An entropy bound for a polygonal well

A particle in the plane has H = −∇² + N (ħ²/2m = 1), where N = max[2y − 3x, −x − 3y, 3x − 2y, 6x + y, 3x + 2y]. Enclose its lowest energy E₀.

Bounds are rounded outwards (lower ones down, upper ones up). Percentage gaps come from the rounded numbers as printed.

Cut the polygon N ≤ 1 into triangles from the origin. The polygon's sides are
  2y − 3x = 1 from (0, 1/2) to (−5/11, −2/11): area 5/44, |∇N|² = 13
  −x − 3y = 1 from (−5/11, −2/11) to (1/11, −4/11): area 1/11, |∇N|² = 10
  3x − 2y = 1 from (1/11, −4/11) to (1/5, −1/5): area 3/110, |∇N|² = 13
  6x + y = 1 from (1/5, −1/5) to (1/9, 1/3): area 2/45, |∇N|² = 37
  3x + 2y = 1 from (1/9, 1/3) to (0, 1/2): area 1/36, |∇N|² = 13
So its area is A = 5/44 + 1/11 + 3/110 + 2/45 + 1/36 = 301/990, and |∇N|² has the mean μ = (65/44 + 10/11 + 39/110 + 74/45 + 13/36)/(301/990) = 4699/301.

The logarithmic Sobolev inequality and Gibbs's principle give βE₀ ≥ 2 + ln(πβ/Z) for every β > 0, where Z = ∫exp(−βN) = 2A/β². The best β makes the right side 3. The logarithmic Sobolev bound is E₀ ≥ 3(π/(2eA))^(1/3) = 3(495π/(301e))^(1/3) > 3.71.

The state exp(−aN²/2) has the energy μa + √(π/(4a)). The best width of the trial state gives E₀ ≤ 3(πμ/16)^(1/3) = 3(4699π/4816)^(1/3) < 4.36.

So 3.71 ≤ E₀ ≤ 4.36, a gap of 15% of the upper bound. A grid gives about 3.91 (uncertified).